Cutting a 4×4 torus into fragments: lower bounds in the Hubbard model

The 16 sites have one orbital each, and the 32 bonds are 1–2–3–4, 5–6–7–8, 9–10–11–12, 13–14–15–16, 1–4, 1–5, 1–13, 2–6, 2–14, 3–7, 3–15, 4–8, 4–16, 5–8, 5–9, 6–10, 7–11, 8–12, 9–12, 9–13, 10–14, 11–15, 12–16 and 13–16. The Hamiltonian is H = −t Σ hᵢⱼ + U Σ nᵢ↑nᵢ↓, where hᵢⱼ = Σσ (c†ᵢσ cⱼσ + h.c.) hops along a bond. Here t = 1 and U = 3, so energies are in units of t.

We bound E₀, the lowest energy of this finite lattice model with 10 electrons, using interacting pieces of at most six sites.

Bounds are rounded outwards (lower ones down, upper ones up, after a tiny safety margin that can shift even round values), unless marked “about”. Gaps and percentages come from the printed numbers.

From above, the best determinant found gives −19.312 and a matrix-product state of bond dimension 200 gives E₀ ≤ −20.173, with a hopping energy of −22.9. For a lower bound, put xᵢ = nᵢ − 1 and qᵢ = xᵢ²/2. Since Σxᵢ = −6, the on-site terms equal 3Σqᵢ − 9, and any multiple μ(Σxᵢ + 6) can be subtracted. If H is cut into pieces, E₀ is at least the sum of their lowest eigenvalues, each taken over all electron numbers N and spins S (Anderson's bound).

Start with the connected triples. Each term is shared equally among those of the 96 pieces that contain it. Here μ = −4.8, which leaves a constant of 19.8. Like pieces share a row.

piece | how many | N, S | energy ≥
−(1/6)(h₁₂ + h₂₃) + (1/6)(q₁ + q₂ + q₃) + (4/15)(x₁ + x₂ + x₃) | 96 | 1, 1/2 | −0.603

So E₀ ≥ 19.8 − 96×0.603 = −38.088. The pieces' ground states disagree: ⟨q₁⟩ is 0.250 in {1, 2, 4} but 0.375 in {1, 13, 16} (the symmetry-averaged trial state has 0.244). Moving a little of a term to the piece where it contributes the higher energy raises the sum.

The next table tunes the shares, then adds a free-electron piece that spans the whole graph (its minimum is −Σ|one-electron levels|), and then lets overlapping pieces trade terms Sᵢ·Sⱼ, xᵢxⱼ and longer hops that cancel in the sum. Each entry has its own tuned μ.

pieces | how many | sites in each | equal | tuned | free piece | trades | gap/hopping energy | seconds
bonds | 32 | 2 | −37.28 | −37.28 | −24.01 | −24.01 | 17% | 0.2
stars (a site and its neighbours) | 16 | 5 | −28.46 | −26.16 | −23.42 | −22.45 | 9.9% | 1.2
connected triples | 96 | 3 | −37.94 | −36.07 | −23.98 | −23.97 | 17% | 0.4
squares | 24 | 4 | −28.35 | −28.35 | −23.62 | −23.23 | 13% | 0.6
connected sets of four | 280 | 4 | −33.85 | −28.35 | −23.62 | −23.20 | 13% | 2.2
fused squares (joined in pairs where they share a bond) | 96 | 6 | −26.32 | −25.07 | −23.22 | −22.20 | 8.9% | 8.7

For the fused squares, the three steps remove 20%, 30% and 17% of the equal shares' gap. Without the free piece, the tuned bonds, stars, connected triples, squares, connected sets of four and fused squares do worse than simply dropping U, which gives about −24.00.

Here is a whole certificate on the stars, with the shares from the column “trades” rounded. Here μ = −2.76, which leaves a constant of 7.56. Copies are images under the symmetries of H. A piece's slack is its mean in the symmetry-averaged trial state less its bound.

piece | copies | N, S | energy ≥ | slack
−0.38(h₁₂ + h₂₃ + h₂₆ + h₂,₁₄) + 0.12(h₁₃ + h₁₆ + h₁,₁₄ + h₃₆ + h₃,₁₄ + h₆,₁₄) + 3q₂ + 0.12(x₁ + x₃ + x₆ + x₁₄) + 1.8x₂ | 16 | tie, 2 to 8 electrons | −1.156 | 0.116
−0.24(h₁₂ + h₁₃ + h₁₄ + h₁₅ + h₁₆ + h₁₈ + h₁₉ + h₁,₁₃ + h₁,₁₄ + h₁,₁₆ + h₂₃ + h₂₄ + h₂₅ + h₂₆ + h₂₇ + h₂,₁₀ + h₂,₁₃ + h₂,₁₄ + h₂,₁₅ + h₃₄ + h₃₆ + h₃₇ + h₃₈ + h₃,₁₁ + h₃,₁₄ + h₃,₁₅ + h₃,₁₆ + h₄₅ + h₄₇ + h₄₈ + h₄,₁₂ + h₄,₁₃ + h₄,₁₅ + h₄,₁₆ + h₅₆ + h₅₇ + h₅₈ + h₅₉ + h₅,₁₀ + h₅,₁₂ + h₅,₁₃ + h₆₇ + h₆₈ + h₆₉ + h₆,₁₀ + h₆,₁₁ + h₆,₁₄ + h₇₈ + h₇,₁₀ + h₇,₁₁ + h₇,₁₂ + h₇,₁₅ + h₈₉ + h₈,₁₁ + h₈,₁₂ + h₈,₁₆ + h₉,₁₀ + h₉,₁₁ + h₉,₁₂ + h₉,₁₃ + h₉,₁₄ + h₉,₁₆ + h₁₀,₁₁ + h₁₀,₁₂ + h₁₀,₁₃ + h₁₀,₁₄ + h₁₀,₁₅ + h₁₁,₁₂ + h₁₁,₁₄ + h₁₁,₁₅ + h₁₁,₁₆ + h₁₂,₁₃ + h₁₂,₁₅ + h₁₂,₁₆ + h₁₃,₁₄ + h₁₃,₁₅ + h₁₃,₁₆ + h₁₄,₁₅ + h₁₄,₁₆ + h₁₅,₁₆) + 0.48(x₁ + x₂ + x₃ + x₄ + x₅ + x₆ + x₇ + x₈ + x₉ + x₁₀ + x₁₁ + x₁₂ + x₁₃ + x₁₄ + x₁₅ + x₁₆) | 1 | free | −11.521 | 0.432

So E₀ ≥ 7.56 − 16×1.156 − 11.521 = −22.457. The slacks of all copies add up to 2.288, which is this certificate's gap up to rounding, and 81% of that lies in the piece on {1, 2, 3, 6, 14} and its images. The best entry in the table of all the cuts gives −22.20 ≤ E₀ ≤ −20.173.